Sums of squares for the cluster–Ising chain in a field

Each site n ∈ ℤ has a spin ½, with Pauli matrices Xₙ, Yₙ, Zₙ, and

H = Σₙ [−XₙZₙ₊₁Xₙ₊₂ − 1.5 XₙXₙ₊₁ + 0.5 Zₙ].

Bound the ground-state energy per site, e, by writing H as a constant plus squares.

Bounds are rounded outwards (lower ones down, upper ones up), but values after ≈ are rounded to the nearest. Gaps come from the printed numbers, unless stated otherwise.

Term by term, e ≥ −3. Anticommuting terms do better: (−X₁Z₂X₃ − 1.5X₁X₂ + 0.5Z₁)² = 3.5, so e ≥ −√3.5 ≥ −1.871.

A square A†A has a nonnegative mean, and a Pauli string's lies in [−1, 1]. Write ≃ for equality once summed over translates.
A = 3 + Z₂ − 2X₁X₂ − X₂X₃ − 2X₁Z₂X₃ has A†A = 19 + 6Z₂ − 12X₁X₂ − 6X₂X₃ − 12X₁Z₂X₃ ≃ 19 + 6Z₁ − 18X₁X₂ − 12X₁Z₂X₃.
The summand of H is then ≃ (1/12) A†A − 19/12, so e ≥ −19/12 ≈ −1.5833.

Matrix-product states of bond dimension χ give e ≤ −1.5648 (χ = 2) and −1.5650 (χ = 4 to 32). The best product state found has −1.5379, which puts the correlation energy at about 0.0271. Gaps to −1.5650 below are fractions of that.

A semidefinite program finds the best squares built from all strings, of limited length, in a window of sites, with leftover terms of H bounded by their size:

most factors | most sites spanned | window | strings | e ≥ | gap | time
1 | 1 | 4 | 13 | −2.55701 | 37× | 0.01 s
1 | 1 | 12 | 37 | −2.552 | 36× | 0.02 s
2 | 2 | 4 | 40 | −1.5745 | 35% | 0.02 s
2 | 2 | 10 | 112 | −1.5701 | 19% | 0.1 s
2 | 3 | 6 | 100 | −1.5709 | 22% | 0.08 s
3 | 3 | 4 | 112 | −1.5745 | 35% | 0.06 s
3 | 3 | 6 | 208 | −1.5707 | 21% | 0.4 s
2 | 3 | 10 | 184 | −1.5693 | 16% | 0.5 s
3 | 3 | 8 | 304 | −1.5687 | 14% | 3 s
3 | 4 | 6 | 397 | −1.5707 | 21% | 2 s

So −1.5687 ≤ e ≤ −1.5650. The lower bound comes from the row (3, 3, 8), by a separate certificate that is not printed. The row (2, 3, 10) falls from −1.5693 to −1.5701 when the squares may not use YₙXₙ₊₁ anywhere, −1.5701 without XₙYₙ₊₁, −1.5695 without YₙYₙ₊₁, −1.5694 without XₙXₙ₊₁ and −1.5694 without the identity. Dropping XₙXₙ₊₂, ZₙZₙ₊₁ or Zₙ alone widens its unrounded gap by under 3%. Other strings, which it uses no more than these, were not tested.

uncertified mean | best row's optimum | trial state
XₙZₙ₊₁Xₙ₊₂ | 0.361 | 0.367
XₙXₙ₊₁ | 0.846 | 0.831
Zₙ | 0.122 | 0.097